Young-diagram inequalities for the SU(4) three-leg ladder

For each n ∈ ℤ, the sites aₙ, bₙ and cₙ have four states (colours), P swaps two sites, and

H = Σₙ [P(aₙ, aₙ₊₁) + P(bₙ, bₙ₊₁) + P(cₙ, cₙ₊₁) + 2 [P(aₙ, bₙ) + P(bₙ, cₙ)]].

Bound the ground-state energy per cell, e, in exact rationals.

Bounds are rounded outwards (lower ones down, upper ones up), but values after ≈ are rounded to the nearest. The gap and percentages come from the printed bounds.

Averaged over n, let x = ⟨P(aₙ, aₙ₊₁) + P(cₙ, cₙ₊₁)⟩/2, y = ⟨P(bₙ, bₙ₊₁)⟩ and z = ⟨P(aₙ, bₙ) + P(bₙ, cₙ)⟩/2, so that e = 2x + y + 4z. A block here is two groups of sites, with one coupling inside each and one between them. The sum P(A) of all swaps in a group equals Σ(column − row) over the boxes of its Young diagram, which has at most four rows and is written by row lengths. The swaps across are P(A; B) = P(A ∪ B) − P(A) − P(B), and α⊗β → γ gives the diagrams of A, B and A ∪ B. A block's lowest level, averaged over its images under the lattice's symmetries, is a linear inequality on the means, and a linear program combines these.

Single bonds give x ≥ −1, y ≥ −1 and z ≥ −1, so e ≥ −2 − 1 − 4 = −7. Such blocks of three or four gain nothing in x, y and z alone.

Blocks of five sites:
- P(b₁, a₂, c₂, b₃; b₂) is least for [211]⊗[1] → [2111], at −5 + 2 = −3, so y + z ≥ −3/2 (the last optimum had −2).
Then e = 2x + (y + z) + 3z ≥ −2 − 3/2 − 3 = −13/2 = −6.5. An optimal point is x = −1, y = −1/2, z = −1. Such blocks of six gain nothing in x, y and z alone.

Bring in the uncoupled p = ⟨P(aₙ, bₙ₊₁) + P(bₙ, aₙ₊₁) + P(bₙ, cₙ₊₁) + P(cₙ, bₙ₊₁)⟩/4, which must cancel in the end:
- 2P(b₁, a₂; a₁) − P(b₁, a₂) is least for [11]⊗[1] → [111], at 2(−3 + 1) − (−1) = −3, tied with [2]⊗[1] → [21], so 2x + 2z − p ≥ −3.
- P(a₁, c₁, a₂, c₂; b₁, b₂) is least for [211]⊗[2] → [2211], at −5 + 2 − 1 = −4, tied with [22]⊗[11] → [2211], [22]⊗[2] → [222] and [31]⊗[11] → [3111], so z + p ≥ −1.
Then e = (2x + 2z − p) + (y + z) + (z + p) ≥ −3 − 3/2 − 1 = −11/2 = −5.5. An optimal point is x = −1/2, y = −1/2, z = −1, p = 0.

Bring in the uncoupled q = ⟨P(aₙ, cₙ)⟩ and r = ⟨P(aₙ, aₙ₊₂) + P(cₙ, cₙ₊₂)⟩/2, which must cancel in the end:
- P(b₁, c₁, a₂, a₃; a₁, b₂) is least for [211]⊗[2] → [2211], at −5 + 2 − 1 = −4, tied with [22]⊗[11] → [2211], [22]⊗[2] → [222] and [31]⊗[11] → [3111], so x + y + 2z + 2p + q + r ≥ −4.
- P(b₁, c₁, a₂, b₂; a₁, c₂) is least for [211]⊗[2] → [2211], at −5 + 2 − 1 = −4, tied with [22]⊗[11] → [2211], [22]⊗[2] → [222] and [31]⊗[11] → [3111], so x + z + p + q ≥ −2.
- 3P(a₁, b₂, a₃; a₂) − P(a₁, b₂, a₃) is least for [111]⊗[1] → [1111], at 3(−6 + 3) − (−3) = −6, tied with [21]⊗[1] → [211] and [3]⊗[1] → [31], so 6x + 3z − 2p − r ≥ −6.
- 3P(a₁, c₁, b₂; b₁) − P(a₁, c₁, b₂) is least for [111]⊗[1] → [1111], at 3(−6 + 3) − (−3) = −6, tied with [21]⊗[1] → [211] and [3]⊗[1] → [31], so 3y + 6z − 2p − q ≥ −6.
- 2P(a₁, c₁; b₁) − P(a₁, c₁) is least for [11]⊗[1] → [111], at 2(−3 + 1) − (−1) = −3, tied with [2]⊗[1] → [21], so 4z − q ≥ −3.
Then e = (16/61)(x + y + 2z + 2p + q + r) + (10/61)(x + z + p + q) + (16/61)(6x + 3z − 2p − r) + (15/61)(3y + 6z − 2p − q) + (20/61)(z + p) + (11/61)(4z − q) ≥ −64/61 − 20/61 − 96/61 − 90/61 − 20/61 − 33/61 = −323/61 ≈ −5.2951. An optimal point is x = −44/61, y = −35/61, z = −50/61, p = −11/61, q = −17/61, r = −26/61.

All two-group blocks of up to six among seven consecutive sites (ordered a₁, b₁, c₁, a₂, …), with 10 unknowns, give e ≥ −587/112 ≈ −5.2411 from 7 inequalities, a separate certificate that is not printed. The uncoupled p, q and r were picked with hindsight, by trying subsets of the means in this program's certificate.

From above, take products of antisymmetrized blocks. A swap is −1 inside one, and between blocks its mean is the chance of equal colours. Periods of 1, 2, 3 and 4 cells were searched.
- Single sites, repeated every two cells: give colour 1 to a₁, c₁, b₂ and colour 2 to b₁, a₂, c₂. Then x = 0, y = 0 and z = 0, so e ≤ 0.
- Pairs, repeated every two cells: antisymmetrize b₁c₁ in colours {1, 2} and b₂c₂ in colours {3, 4}; give colour 1 to a₂ and colour 3 to a₁. Then x = 0, y = 0 and z = (2×0 − 2×1)/4 = −1/2, so e ≤ −2.
- Up to four sites, repeated every two cells: antisymmetrize a₁b₁c₁ in colours {1, 2, 3} and a₂b₂c₂ in colours {1, 2, 4}. Then x = 2/9, y = 2/9 and z = −1, so e ≤ −10/3 ≈ −3.3333.

Numerically, weighted clusters of 8 sites certify e ≥ −4.883 (0.8 s for the best cluster tried), and a matrix-product state of bond dimension 32 certifies e ≤ −4.060 (18 s). The gap between the rational bounds −587/112 (from all two-group blocks) and −10/3 is 1.91, about 33% of the best upper bound's depth below the infinite-temperature energy of 1.75.

The matrix-product state has x = −0.262, y = −0.081, z = −0.864, p = 0.110, q = −0.561 and r = 0.205 (uncertified).

With coupling J on the z bonds, e = 2x + y + 2Jz. Leaving out the uncoupled pairs, the inequalities above give:

J | optimal x, y, z | e ≥
0 to 1/2 | −1, −1, −1/2 | −3 − J
1/2 to 4 | −1, −1/2, −1 | −5/2 − 2J